Ground-state positivity for a compass model on a strip of four triangles

Each site has a spin ½ with Pauli matrices X, Y, Z, and a string is a product of these. Without a trial state, bound ⟨O⟩ from below in every ground state, for
  (a) H = 3Z₁Z₂ + X₁X₃ + X₂X₃ + 2Y₂Y₄ + 2Z₃Z₄ + 3Z₃Z₅ + 2X₄X₅ + 2X₄X₆ + Y₅Y₆
    O = −Z₁Z₂
  (b) H = Z₁Z₂ + X₁X₃ + X₂X₃ + Y₂Y₄ + Z₃Z₄ + Y₃Y₅ + X₄X₅ + Y₄Y₆ + Z₅Z₆
    O = −Z₁Z₂
  (c) H = −Y₁Y₂ − Z₁Z₃ − X₂X₃ − Y₂Y₄ − X₃X₄ − Y₃Y₅ − Z₄Z₅ − Z₄Z₆ − X₅X₆
    O = Y₁Y₂

Lower bounds are rounded down. Percentages come from the rounded numbers as printed.

(a) No operator A can lower a ground state's energy E₀, so ⟨A†[H, A]⟩ = ⟨A†(H − E₀)A⟩ ≥ 0. Write Re for the Hermitian part. Squares have nonnegative means in any state. Take
  A₁ = 3X₁ − 2iY₁Z₂
    [H, A₁] = 18iY₁Z₂ − 12X₁ + 4Z₁Z₂X₃ − 4Y₁Y₂X₃ + 8Y₁X₂Y₄
    Re(A₁†[H, A₁]) = −72 − 78Z₁Z₂ − 8X₁X₃ − 8X₂X₃ − 16Y₂Y₄
  A₂ = 8Z₁Z₂ + 3X₁X₃ − 4X₂X₃ − 8Y₂Y₄ + 3iY₁Z₂X₃ + 4iZ₁Y₂X₃ − 8iZ₁X₂Y₄
    A₂†A₂ = 242 + 48X₁X₃ + 64X₂X₃ + 128Y₂Y₄ + 142Z₁Z₂
Let W = 8Re(A₁†[H, A₁]) + A₂†A₂, and compare it with O term by term:
operator | coefficient in W | in 482·O
Z₁Z₂ | 8·(−78) + 142 = −482 | −482
X₁X₃ | 8·(−8) + 48 = −16 | 0
X₂X₃ | 8·(−8) + 64 = 0 | 0
Y₂Y₄ | 8·(−16) + 128 = 0 | 0
1 | 8·(−72) + 242 = −334 | 0
So 482·O = W + 334 + 16X₁X₃. As ⟨W⟩ ≥ 0 and no string's mean exceeds 1 in size, ⟨O⟩ ≥ (334 − 16)/482 = 159/241 ≥ 0.6597.

Numerically (uncertified) the least mean is 0.886, of which the bound proves 74%.

(b) Take
  A₁ = 5X₁ − 2iY₁Z₂
    [H, A₁] = 10iY₁Z₂ − 4X₁ + 4Z₁Z₂X₃ − 4Y₁Y₂X₃ + 4Y₁X₂Y₄
    Re(A₁†[H, A₁]) = −40 − 58Z₁Z₂ − 8X₁X₃ − 8X₂X₃ − 8Y₂Y₄
  A₂ = 1 + 3Z₁Z₂ − 2X₁X₃ + X₂X₃ + Y₂Y₄ + 2iY₁Z₂X₃ + iZ₁Y₂X₃ − iZ₁X₂Y₄
    A₂†A₂ = 22 + 10Z₁Z₂ + 8X₁X₃ + 8X₂X₃ + 8Y₂Y₄
Let W = Re(A₁†[H, A₁]) + A₂†A₂:
operator | in W | in 48·O
Z₁Z₂ | −58 + 10 = −48 | −48
X₁X₃ | −8 + 8 = 0 | 0
X₂X₃ | −8 + 8 = 0 | 0
Y₂Y₄ | −8 + 8 = 0 | 0
1 | −40 + 22 = −18 | 0
So 48·O = W + 18. As ⟨W⟩ ≥ 0, ⟨O⟩ ≥ 3/8 = 0.375.

Numerically the least mean is 0.660, of which the bound proves 57%.

(c) Take
  A₁ = 7Z₁ + 4iX₁Y₂
    [H, A₁] = −14iX₁Y₂ − 8Z₁ + 8Y₁Y₂Z₃ + 8X₁Z₂X₃
    Re(A₁†[H, A₁]) = −112 + 130Y₁Y₂ + 32Z₁Z₃ + 32X₂X₃
  A₂ = 8X₁ − 5iZ₁Y₂ + 4iY₁Z₃ − 4X₁X₂X₃
    A₂†A₂ = 121 − 80Y₁Y₂ − 64Z₁Z₃ − 64X₂X₃
Let W = 2Re(A₁†[H, A₁]) + A₂†A₂:
operator | in W | in 180·O
Y₁Y₂ | 2·130 − 80 = 180 | 180
Z₁Z₃ | 2·32 − 64 = 0 | 0
X₂X₃ | 2·32 − 64 = 0 | 0
1 | 2·(−112) + 121 = −103 | 0
So 180·O = W + 103. Thus ⟨O⟩ ≥ 103/180 ≥ 0.5722.

Numerically the least mean is 0.631, of which the bound proves 91%.